Casimir inequalities for a spin-1 Heisenberg strip with three sites, one square and one pendant spin per cell

Each cell n ∈ ℤ has spins aₙ, bₙ and cₙ of length 1 (ħ = 1), and

H = Σₙ [aₙ·bₙ + aₙ·cₙ + cₙ·aₙ₊₂ + aₙ·aₙ₊₁].

Bound the ground-state energy per cell, e, in exact rationals by adding angular momenta.

Bounds and percentage ranges are rounded outwards (lower ends down, upper ends up), but a fraction's decimal after ≈ is rounded to the nearest. The gap and percentages come from the printed bounds.

Averaged over n, let x = ⟨aₙ·bₙ⟩, y = ⟨aₙ·cₙ + cₙ·aₙ₊₂⟩/2 and z = ⟨aₙ·aₙ₊₁⟩, so that e = x + 2y + z. A block here is two groups of spins, with one coupling inside each and one between them. The pairs in a group of total length A add up to [A(A + 1) − Σs(s + 1)]/2, and groups of lengths A ≥ B have a scalar product in [−B(A + 1), AB]. A block's lowest level, averaged over its images under the lattice's symmetries, is a linear inequality on the means, and a linear program combines these.

Single bonds give x ≥ −2, y ≥ −2 and z ≥ −2, so e ≥ −2 − 4 − 2 = −8.

Blocks of three spins:
- a₁·(b₁ + a₂) ≥ −1×(2 + 1), so x + z ≥ −3 (the last optimum had −4).
- c₁·(a₁ + a₃) ≥ −1×(2 + 1), so y ≥ −3/2 (was −2).
Then e = (x + z) + 2y ≥ −3 − 3 = −6. An optimal point is x = −3/2, y = −3/2, z = −3/2.

Blocks of four spins:
- a₃·(c₁ + b₃ + c₃) ≥ −1×(3 + 1), so x + 2y ≥ −4 (was −9/2).
- a₂·(a₁ + b₂ + a₃) ≥ −1×(3 + 1), so x + 2z ≥ −4 (was −9/2).
- a₃·(c₁ + a₂ + c₃) ≥ −1×(3 + 1), so 2y + z ≥ −4 (was −9/2).
Then e = (2/3)(x + 2y) + (1/3)(x + 2z) + (1/3)(2y + z) ≥ −8/3 − 4/3 − 4/3 = −16/3 ≈ −5.3333. An optimal point is x = −4/3, y = −4/3, z = −4/3.

Blocks of five spins:
- a₃·(c₁ + a₂ + b₃ + c₃) ≥ −1×(4 + 1), so x + 2y + z ≥ −5 (was −16/3).
Then e = (x + 2y + z) ≥ −5. An optimal point is x = −5/4, y = −5/4, z = −5/4. Such blocks of six gain nothing in x, y and z alone.

All two-group blocks of up to six among nine consecutive spins (ordered a₁, b₁, c₁, a₂, …), with 18 unknowns, stay at −5.

From above, take products of blocks in which two groups at full length are coupled to their least total spin. The projection theorem gives the moments, and a bond between blocks has their product. Periods of 1, 2 and 3 cells were searched.
- Single spins, repeated every two cells: point a₁, b₂, c₂ up and b₁, c₁, a₂ down. Then x = −1, y = −1 and z = −1, so e ≤ −4.
- Pairs: nothing lower was found.
- Up to five spins: nothing lower was found.

Numerically, weighted clusters of 8 spins certify e ≥ −4.872 (0.2 s for the best cluster tried), and a matrix-product state of bond dimension 32 certifies e ≤ −4.716 (1 s). The gap between the rational bounds −5 and −4 is 1.00, about 21% of |e| ≈ 4.716. By the numerical bounds, the rational lower bound's own error is 12 to 29% of that gap.

The matrix-product state has x = −1.292, y = −1.203 and z = −1.019 (uncertified).

With coupling J on the z bonds, e = x + 2y + Jz. Other blocks then matter too:
- a₃·(c₁ + a₂ + b₃ + c₃ + a₄) ≥ −1×(5 + 1), so x + 2y + 2z ≥ −6.
- a₂·(a₁ + c₂ + a₃) ≥ −1×(3 + 1), so y + 2z ≥ −4.

J | optimal x, y, z | e ≥
0 to 2 | −2, −1, −1 | −4 − J
2 to 4 | −1, −1, −3/2 | −3 − (3/2)J